A Schur complement for the transverse-field Ising model on a trigonal bipyramid

The bonds ⟨ij⟩ are 1–2, 1–3, 1–4, 1–5, 2–3, 2–4, 2–5, 3–4, 3–5. With Pauli matrices, H = Σ J ZᵢZⱼ − Σ h Xᵢ. Enclose the lowest eigenvalue E₀ for
  (a) J = 1; h = 2
  (b) J = −1 on 1–2, 1–3, 2–3 and 1 elsewhere; h = 4 on sites 4, 5 and 2 elsewhere
  (c) J = −1 on 1–2, 1–3, 2–3 and 1 elsewhere; h = 4 on sites 4, 5 and 1 elsewhere

Bounds, including intermediate ones, are rounded outwards (lower ones down, upper ones up). Percentages come from the rounded numbers as printed.

(a) No off-diagonal element is positive, so by Perron–Frobenius some ground state is nonnegative and has every symmetry. Up to the site permutations (1 2 3), (1 2) and (4 5), and flipping all spins, the amplitudes (with their weights) are ψ₁ on ↑↑↑↑↑ (2), ψ₂ on ↓↑↑↑↑ (6), ψ₃ on ↑↑↑↓↑ (4), ψ₄ on ↓↓↑↑↑ (6), ψ₅ on ↓↑↑↓↑ (12), ψ₆ on ↑↑↑↓↓ (2). The weight w counts the configurations that share an amplitude. H is symmetric for the squared norm Σ wψ², and ⟨H⟩ = Σ wψ(Hψ)/Σ wψ². On the amplitudes, H acts as
  (Hψ)₁ = 9ψ₁ − 6ψ₂ − 4ψ₃
  (Hψ)₂ = −2ψ₁ + ψ₂ − 4ψ₄ − 4ψ₅
  (Hψ)₃ = −2ψ₁ + 3ψ₃ − 6ψ₅ − 2ψ₆
  (Hψ)₄ = −4ψ₂ − 3ψ₄ − 4ψ₅ − 2ψ₆
  (Hψ)₅ = −2ψ₂ − 2ψ₃ − 2ψ₄ − 5ψ₅
  (Hψ)₆ = −4ψ₃ − 6ψ₄ − 3ψ₆

Single out ψ₅, which has the lowest diagonal entry. Call its index a, and write Hₐₖ for the coefficient of ψₖ in (Hψ)ₐ. The block Q of the other amplitudes has no positive off-diagonal element. So for any positive vector u, it exceeds the diagonal matrix of the ratios dₖ = (Qu)ₖ/uₖ by a sum of squares. Eliminating those amplitudes then proves H ≥ E, if E is below every dₖ and Σₖ HₐₖHₖₐ/(dₖ − E) ≤ Hₐₐ − E. With u = (3, 6, 5, 9, 10) the ratios are −29/3, −6, −11/5, −71/9, −52/5, and E = −10.81 passes:
  8/(−6 + 10.81) + 12/(−11/5 + 10.81) + 8/(−71/9 + 10.81) ≤ 5.7957 ≤ −5 + 10.81 = 5.81.

For an upper bound, ψ = (2, 5, 4, 8, 6, 8) has Hψ = (−28, −55, −44, −84, −64, −88) and ⟨H⟩ = (−112 − 1650 − 704 − 4032 − 4608 − 1408)/(8 + 150 + 64 + 384 + 432 + 128) = −6257/583 ≤ −10.7324. Second-order perturbation theory, Hₐₐ − Σₖ HₐₖHₖₐ/(Hₖₖ − Hₐₐ), gives −5 − 4/3 − 3/2 − 4 ≈ −11.833, provably too low.

Hence −10.81 ≤ E₀ ≤ −10.7324, a gap of 1.0% of the trial energy's depth below the best unsymmetrized configuration (at −3). Numerically (uncertified) E₀ ≈ −10.7406, so the lower bound has 89% of the slack.

(b) Now
  (Hψ)₁ = 3ψ₁ − 6ψ₂ − 8ψ₃
  (Hψ)₂ = −2ψ₁ + 3ψ₂ − 4ψ₄ − 8ψ₅
  (Hψ)₃ = −4ψ₁ − 3ψ₃ − 6ψ₅ − 4ψ₆
  (Hψ)₄ = −4ψ₂ − ψ₄ − 8ψ₅ − 2ψ₆
  (Hψ)₅ = −4ψ₂ − 2ψ₃ − 4ψ₄ − 3ψ₅
  (Hψ)₆ = −8ψ₃ − 6ψ₄ − 9ψ₆

Single out ψ₆. With u = (1, …, 1) the ratios are −11, −11, −13, −13, −13, and E = −18.01 passes:
  32/(−13 + 18.01) + 12/(−13 + 18.01) ≤ 8.7825 ≤ −9 + 18.01 = 9.01.

With u = (5, 4, 7, 5, 4) the ratios are −13, −25/2, −65/7, −53/5, −31/2, and E = −16 passes:
  32/(−65/7 + 16) + 12/(−53/5 + 16) ≤ 6.9882 ≤ −9 + 16 = 7.

For an upper bound, ψ = (7, 5, 12, 8, 6, 22) has Hψ = (−105, −79, −188, −120, −94, −342) and ⟨H⟩ = (−1470 − 2370 − 9024 − 5760 − 6768 − 15048)/(98 + 150 + 576 + 384 + 432 + 968) = −5055/326 ≤ −15.5061. Second-order perturbation theory gives −9 − 16/3 − 3/2 ≈ −15.833, within the bounds.

Hence −16 ≤ E₀ ≤ −15.5061, a gap of 7.6% of the trial energy's depth below the best unsymmetrized configuration (at −9). Numerically E₀ ≈ −15.5095, so the lower bound has over 99% of the slack.

(c) Now
  (Hψ)₁ = 3ψ₁ − 3ψ₂ − 8ψ₃
  (Hψ)₂ = −ψ₁ + 3ψ₂ − 2ψ₄ − 8ψ₅
  (Hψ)₃ = −4ψ₁ − 3ψ₃ − 3ψ₅ − 4ψ₆
  (Hψ)₄ = −2ψ₂ − ψ₄ − 8ψ₅ − ψ₆
  (Hψ)₅ = −4ψ₂ − ψ₃ − 4ψ₄ − ψ₅
  (Hψ)₆ = −8ψ₃ − 3ψ₄ − 9ψ₆

Single out ψ₆. With u = (1, …, 1) the ratios are −8, −8, −10, −11, −10, and E = −15.53 passes:
  32/(−10 + 15.53) + 3/(−11 + 15.53) ≤ 6.4489 ≤ −9 + 15.53 = 6.53.

With u = (10, 4, 19, 7, 5) the ratios are −67/5, −13, −112/19, −55/7, −68/5, and E = −13.65 passes:
  32/(−112/19 + 13.65) + 3/(−55/7 + 13.65) ≤ 4.6442 ≤ −9 + 13.65 = 4.65.

For an upper bound, ψ = (6, 2, 12, 4, 3, 23) has Hψ = (−84, −32, −161, −55, −39, −315) and ⟨H⟩ = (−1008 − 384 − 7728 − 1320 − 1404 − 14490)/(72 + 24 + 576 + 96 + 108 + 1058) ≤ −13.6163. Second-order perturbation theory gives −9 − 16/3 − 3/8 ≈ −14.708, provably too low.

Hence −13.65 ≤ E₀ ≤ −13.6163, a gap of 0.73% of the trial energy's depth below the best unsymmetrized configuration (at −9). Numerically E₀ ≈ −13.6224, so the lower bound has 82% of the slack.